7 repelling beads joined by 11 springs

Classical beads a to g move in a plane. Each of the springs ab, ae, af, bc, bd, be, bf, bg, cd, de, ef has the energy r²/2, and each of the 21 pairs of beads adds 1/r, r being their distance. Springs can cross. Enclose the lowest energy E₀.

Bounds are rounded outwards (lower ones down, upper ones up), the best c down, and energies in other dimensions up. Unless stated otherwise, gaps come from the printed bounds.

For any w > 0, 1/r ≥ m(w) − wr²/2 with m = (3/2)w^(1/3), and equality at w = 1/r³. Giving each pair a weight w leaves Σ m(w) plus a quadratic form in the positions, with the matrix Ω = L − L(w), where L is the springs' graph Laplacian and L(w) that of the weights. So Ω ⪰ 0 proves E₀ ≥ Σ m(w).

Equal weights. The degrees are 3, 6, 2, 3, 4, 3, 1, and det(λ − L) = λ(λ − 1)(λ − 4)(λ − 7)(λ³ − 10λ² + 30λ − 26). Its lowest nonzero root, 1, must cover the eigenvalue 7w of L(w), so w = 0.1428 (rounded down) and E₀ ≥ 16.46.

Paths. There are 11, 10 pairs at graph distances D = 1, 2. Try w = c/D³. By Cauchy–Schwarz a pair's r² is at most D times the sum of r² along a shortest path, so it loads each spring there by c/D², shared equally among such paths. The loads, divided by c, are
bg: 1 + 5/4 = 2.25
bc: 1 + (7/2)/4 = 1.875
ab bf: 1 + (5/2)/4 = 1.625
bd: 1 + 2/4 = 1.5
be de: 1 + (3/2)/4 = 1.375
ae cd ef: 1 + (1/2)/4 = 1.125
af: 1
Loads up to 1 keep Ω ⪰ 0, so c ≈ 0.4444. The unrounded c gives m ≈ 1.1447, 0.5724 and E₀ ≥ 18.31. Testing Ω directly allows c = 0.5714, for 19.91.

Free weights. E is convex in the Gram matrix of the beads, so its minimum in 6 dimensions is easy to find, and its unrounded distances give the best w, here rounded down.
pairs | D | r | w | m | r in 2D
ab bf | 1 | 1.222 | 0.548 | 1.2275 | 1.08–1.51
ae ef | 1 | 1.027 | 0.922 | 1.4599 | 0.90–1.18
af | 1 | 0.966 | 1.1 | 1.5484 | 0.86
bc | 1 | 1.311 | 0.443 | 1.1435 | 1.32
bd | 1 | 1.159 | 0.641 | 1.2933 | 1.15
be | 1 | 1.066 | 0.824 | 1.4063 | 0.99
bg | 1 | 1.401 | 0.363 | 1.0700 | 1.41
cd | 1 | 1.006 | 0.981 | 1.4904 | 1.00
de | 1 | 1.113 | 0.724 | 1.3469 | 1.09
ac cf | 2 | 2.430 | 0.0696 | 0.6170 | 2.39–2.68
ad df | 2 | 1.916 | 0.142 | 0.7826 | 1.99–2.02
ag fg | 2 | 2.153 | 0.1 | 0.6962 | 1.85–2.64
ce | 2 | 1.922 | 0.14 | 0.7789 | 1.87
cg | 2 | 1.946 | 0.135 | 0.7695 | 1.90
dg | 2 | 2.402 | 0.0721 | 0.6243 | 2.37
eg | 2 | 2.434 | 0.0693 | 0.6161 | 2.38
Ω has the diagonal 0.118, 2.633, 0.162, 0.298, 0.399, 0.118, 0.161, and exact elimination finds only the positive pivots 0.118, 0.907, 0.03, 0.02, 0.006, 0.002. So E₀ ≥ 21.65. Weights of 14 digits (<0.01 s) give 21.66, and with the best of 150 descents in 2D,
21.66 ≤ E₀ ≤ 21.89.

Relative to the upper bound, the gap is 25% with equal weights, 16% with paths, 9.0% with the best c and 1.1% with free weights. The relaxed optimum spans 3 dimensions (numerically), with Σx² = 4.77, 3.63, 0.467 along its principal axes. The trial has Σx² = 5.47, 3.72. Of the gap, from unrounded values, 1.4% is the quadratic form Ω, and the tangents lose 98.6%, led by the rows of ab (35.7%), ae (23.8%) and ag (21.3%). The best energies found in 1D (26.01) and in 3D (21.67) obey the same bound.